Certifying the spin gap of a 12-site piece of the triangular lattice in the Hubbard model

The sites, with one orbital each, lie on a triangular grid:

   1       2       3
 4   5   6   7   8   9
  10      11      12

The 17 nearest-neighbour bonds are 4–5–6–7–8–9, 1–4, 1–5, 2–6, 2–7, 3–8, 3–9, 4–10, 5–10, 6–11, 7–11, 8–12 and 9–12. The Hamiltonian is H = −t Σ hᵢⱼ + U Σ nᵢ↑nᵢ↓, where hᵢⱼ = Σσ (c†ᵢσ cⱼσ + h.c.) hops along a bond. Here t = 1 and U = 8, so energies are in units of t.

For 14 electrons in this finite lattice model, E(S) is the lowest energy with total spin S. Which spin lies lowest, and by how much?

Bounds are rounded outwards (lower ones down, upper ones up). Gaps and ratios come from the rounded numbers.

The one-electron levels are −3.073, −2.651, −2.192, 0 (three times), 0.274, 0.825, 1.377, 1.440 and 2 (twice), so 14 free electrons close a shell below a gap of 0.551. Site by site, the frontier orbitals are (0.13, 0, −0.13, 0.32, −0.35, −0.49, 0.49, 0.35, −0.32, 0.13, 0, −0.13) at 0.274 and (0.06, 0.35, 0.06, 0.39, −0.44, −0.15, −0.15, −0.44, 0.39, 0.06, 0.35, 0.06) at 0.825. The table has the first four of the six possible spins.

S | multiplets | free electrons | E(S) ≤ (Lanczos vector)
0 | 169,884 | −15.28 | 8.4006
1 | 283,140 | −14.73 | 8.4118
2 | 141,570 | −13.36 | 8.5434
3 | 30,030 | −11.92 | 8.7023

The trial states suggest Δ = E(1) − E(0) ≈ 0.0112, but a positive lower bound on Δ needs a lower bound on E(1) above 8.4006. We minimize ⟨H⟩ over moments for which ⟨A†B⟩ is a positive semidefinite matrix, and verify the dual solution in interval arithmetic. The sector enters as ⟨A†Z⟩ = 0 for Z = Σnᵢ − 14 and the total Sᶻ − S and S⁺, which annihilate a multiplet's top state. Moments are averaged over the 16 permutations of the sites that preserve H. Rung 0 draws A and B from 1, cᵢσ, nᵢ, nᵢ↑nᵢ↓, cᵢ↑cᵢ↓ and the spins Sᵢ, and each later rung adds a family, all together with adjoints, spin-rotated images and i ↔ j.

rung | added | moments | seconds | E(0) ≥ | E(1) ≥ | Δ ≥ | Δ ≤
0 | – | 158 and 283 | 0.2 | 0.8572 | 1.3883 | −7.0123 | 7.5546
1 | nᵢ↓cᵢ↑ on the 12 sites | 218 and 403 | 0.3 | 5.5666 | 5.7024 | −2.6982 | 2.8452
2 | Sᶻᵢcⱼ↑ + S⁻ᵢcⱼ↓ on the 17 bonds | 498 and 991 | 1.8 | 7.3389 | 7.4070 | −0.9936 | 1.0729
3 | Sᶻᵢcₖ↑ + S⁻ᵢcₖ↓ on the 15 pairs i, k two bonds apart | 891 and 1870 | 4.8 | 7.5334 | 7.5705 | −0.8301 | 0.8784
4 | c†c and cc on all 66 pairs (the D, Q and G conditions) | 1871 and 4492 | 61 | 7.6020 | 7.6424 | −0.7582 | 0.8098

No rung proves Δ > 0: the last leaves 0.7694 between the bounds on E(1), which is 69 times the expected gap. The differences of each rung's two lower bounds, 0.1358, 0.0681, 0.0371 and 0.0404 from rung 1 on, are only estimates. At rung 3, a rotation-invariant mixture with only ⟨S²⟩ ≥ 2 has 891 moments and gives E(1) ≥ 7.5295, a loss of 0.0410. Keeping Sᶻ = 1 but dropping the condition on S⁺ gives 7.5680, a loss of 0.0025.

Some uncertified moments at rung 4, beside the symmetry-averaged trial states', are:

moment | S = 0, optimum | S = 0, trial | S = 1, optimum | S = 1, trial
⟨Sᶻ₁⟩ | 0.000 | 0.000 | 0.108 | −0.014
⟨Sᶻ₂⟩ | 0.000 | 0.000 | 0.151 | 0.396
⟨Sᶻ₄⟩ | 0.000 | 0.000 | 0.088 | 0.153
⟨Sᶻ₅⟩ | 0.000 | 0.000 | 0.047 | 0.079
⟨Sᶻ₆⟩ | 0.000 | 0.000 | −0.002 | −0.101
⟨h₁₄⟩ | 0.637 | 0.560 | 0.624 | 0.621
⟨h₁₅⟩ | 0.567 | 0.513 | 0.569 | 0.555
⟨h₂₆⟩ | 0.574 | 0.474 | 0.566 | 0.462
⟨h₄₅⟩ | 0.477 | 0.662 | 0.479 | 0.603
⟨h₅₆⟩ | 0.777 | 0.841 | 0.774 | 0.829
⟨h₆₇⟩ | 0.467 | 0.564 | 0.467 | 0.307
electrons per orbital at 0.000 | 1.290 | 1.444 | 1.277 | 1.369
electrons per orbital at 0.274 | 1.473 | 1.525 | 1.457 | 1.475
electrons per orbital at 0.825 | 0.955 | 0.678 | 0.972 | 0.990
electrons per orbital at 1.377 | 0.600 | 0.597 | 0.617 | 0.571

For other values of U the first rungs give these lower bounds on Δ.

U | E(0) ≤ | E(1) ≤ | difference | rung 1 | rung 2 | rung 3
−8 | −60.611 | −55.855 | 4.756 | 2.629 | 2.993 | 3.254
−2 | −24.663 | −23.747 | 0.916 | 0.275 | 0.451 | 0.589
1 | −11.241 | −10.771 | 0.470 | 0.199 | 0.346 | 0.412
2 | −7.620 | −7.283 | 0.337 | −0.411 | −0.033 | 0.113
4 | −1.469 | −1.368 | 0.101 | −1.566 | −0.586 | −0.400
16 | 25.493 | 25.503 | 0.010 | −3.349 | −1.156 | −1.046